Two qubits with XX coupling, and one mode with bond coupling

With Pauli matrices X, Y, Z and an untruncated oscillator a, in units of a's quantum,
H = 0.5(Z₁ + Z₂) − 0.5X₁X₂ + a†a + 0.6X₁X₂(a + a†).
Bound the ground energy E from below, by sums of squares and by constraints on the ground state's moments.

Bounds are rounded outwards (lower ones down, upper ones up). Gaps and percentages come from the printed numbers, unless stated otherwise.

H is real and commutes with Z₁Z₂ and the relabelling (2 → 1, 1 → 2). A Ritz state with up to 8 quanta gives E ≤ −1.30013908, which is S ≈ 0.182 below the uncoupled level at −1.118. Dropping the square A†A with A = 0.6X₁X₂ + a leaves −0.36 + 0.5(Z₁ + Z₂) − 0.5X₁X₂, so E ≥ −1.4781, a gap of 0.98 S.

Any other squares A†A may be dropped too, if what remains acts on the qubits alone. Letting A combine a, a† and qubit operators of the same symmetry gives −1.3086, closing 95% of that gap. Further terms in A, the best pair first, with the runners-up in brackets:
Y₁Y₂a and Y₁Y₂a†: −1.3032, 98% closed (in their place, the pair with X₁X₂a would reach about −1.3032 and that with (Z₁a + Z₂a) −1.3086).

Pruned and rounded, such a certificate is H = R + Σ Qᵢⱼvᵢ†vⱼ, with Q positive semidefinite and given by its lower triangle:
v = (X₁X₂, i(X₁Y₂ + Y₁X₂), Y₁Y₂, Z₁Z₂, a, a†, Y₁Y₂a, Y₁Y₂a†),
Q = [0.426; −0.145, 0.094; −0.039, 0.105, 0.201; −0.06, 0.088, 0.141, 0.119; 0.456, −0.084, 0.104, 0.053, 0.693; 0.112, −0.084, −0.104, −0.086, 0.041, 0.078; −0.12, 0.055, 0.061, 0.018, −0.049, −0.049, 0.195; 0.087, −0.055, −0.061, −0.05, 0.049, 0.049, −0.041, 0.034].
Expanding reproduces H's terms with oscillators, here up to adjoints and relabelling:
X₁X₂a: 0.456 + 0.112 − 0.018 + 0.05 = 0.6
a†a: 0.693 + 0.078 + 0.195 + 0.034 = 1
a: 0.061 − 0.061 = 0
Z₁a: 0.055 − 0.055 = 0
iX₁Y₂a: 0.084 − 0.084 = 0
Y₁Y₂a: 0.104 − 0.104 = 0
Z₁Z₂a: 0.12 − 0.087 + 0.053 − 0.086 = 0
a²: 0.041 − 0.041 = 0
Y₁Y₂a²: 0.049 − 0.049 = 0
Y₁Y₂a†a: −2·0.049 + 2·0.049 = 0
What remains is R = −1.046 − 0.218(X₁X₂ + Y₁Y₂) − 0.266Z₁Z₂, whose lowest eigenvalue gives E ≥ −1.312. This short version closes 93% of the first gap.

Allowing every A that is linear in the oscillator is the same as minimizing ⟨H⟩ over moments of degree 2 with all ⟨A†A⟩ ≥ 0, and gives −1.30036. An eigenstate also has ⟨[H, O]⟩ = 0, which that optimum violates. Of the most violated cases, these four gain most, with shares from unrounded bounds:
[H, X₁X₂a²] = −1.2a − 2X₁X₂a² + i(X₁Y₂a² + Y₁X₂a²) has the mean 0.0071. Imposed alone, it closes 2.8% of what is left.
[H, Y₁Y₂a²] = 1.2Z₁Z₂a − i(X₁Y₂a² + Y₁X₂a²) − 2Y₁Y₂a² has the mean −0.0071. Imposed alone, it closes 2.8% of what is left.
[H, Z₁a] = −0.6iY₁X₂ − Z₁a + iY₁X₂a − 1.2i(Y₁X₂a² + Y₁X₂a†a) has the mean −0.0034. Imposed alone, it closes 2.1% of what is left.
[H, iX₁Y₂a] = −0.6Z₂ + Z₂a + X₁X₂a − Y₁Y₂a − iX₁Y₂a − 1.2(Z₂a² + Z₂a†a) has the mean 0.0038. Imposed alone, it closes under 1% of what is left.
A ground state has ⟨O†[H, O]⟩ ≥ 0 as well, since O cannot lower its energy. One case limits the fourth moment:
O = a²: ⟨1.2X₁X₂a†²a + 2a†²a²⟩ ≤ 0.

In the table O runs over the products whose commutator fits the degree, and ⟨Oᵢ†[H, Oⱼ]⟩ is a positive matrix.
constraints | moments | lower bound | gap/S | time
degree 2: squares | 21 | −1.30036 | 0.0012 | 10 ms
and [H, O] | 21 | −1.30026 | 6.6e-4 | 10 ms
and O†[H, O] | 21 | −1.30026 | 6.6e-4 | 30 ms
degree 4: squares alone | 50 | −1.30036 | 0.0012 | 30 ms
and O†[H, O] for O = a² | 50 | −1.3001454 | 3.5e-5 | 30 ms
and [H, O] | 50 | −1.3001433 | 2.3e-5 | 30 ms
and O†[H, O] | 50 | −1.30013910* | 1.1e-7 | 70 ms
*Proved, but the solver was too inaccurate to tell whether these constraints give more.
Squares of degree 4 alone gain nothing, as their quartic terms cannot cancel. The solver's residuals are bounded with the ground state's ‖aᵏψ‖ ≤ 0.6ᵏ, which follows from taking those powers for O. Maximizing ⟨H⟩ under the last row's constraints gives E ≤ −1.3001390 with no trial state.

With ⟨H⟩ held below the Ritz bound, the sixth row encloses these moments of the equal mixture of ground states:
moment | first row's optimum (uncertified) | proved
⟨Z₁⟩ | −0.748 | [−0.7480, −0.7479]
⟨X₁X₂⟩ | 0.597 | [0.5982, 0.5983]
⟨X₁X₂a⟩ | −0.343 | [−0.3419, −0.3418]
⟨a²⟩ | 0.206 | [0.2050, 0.2051]
⟨a†a⟩ | 0.158 | [0.1570, 0.1572]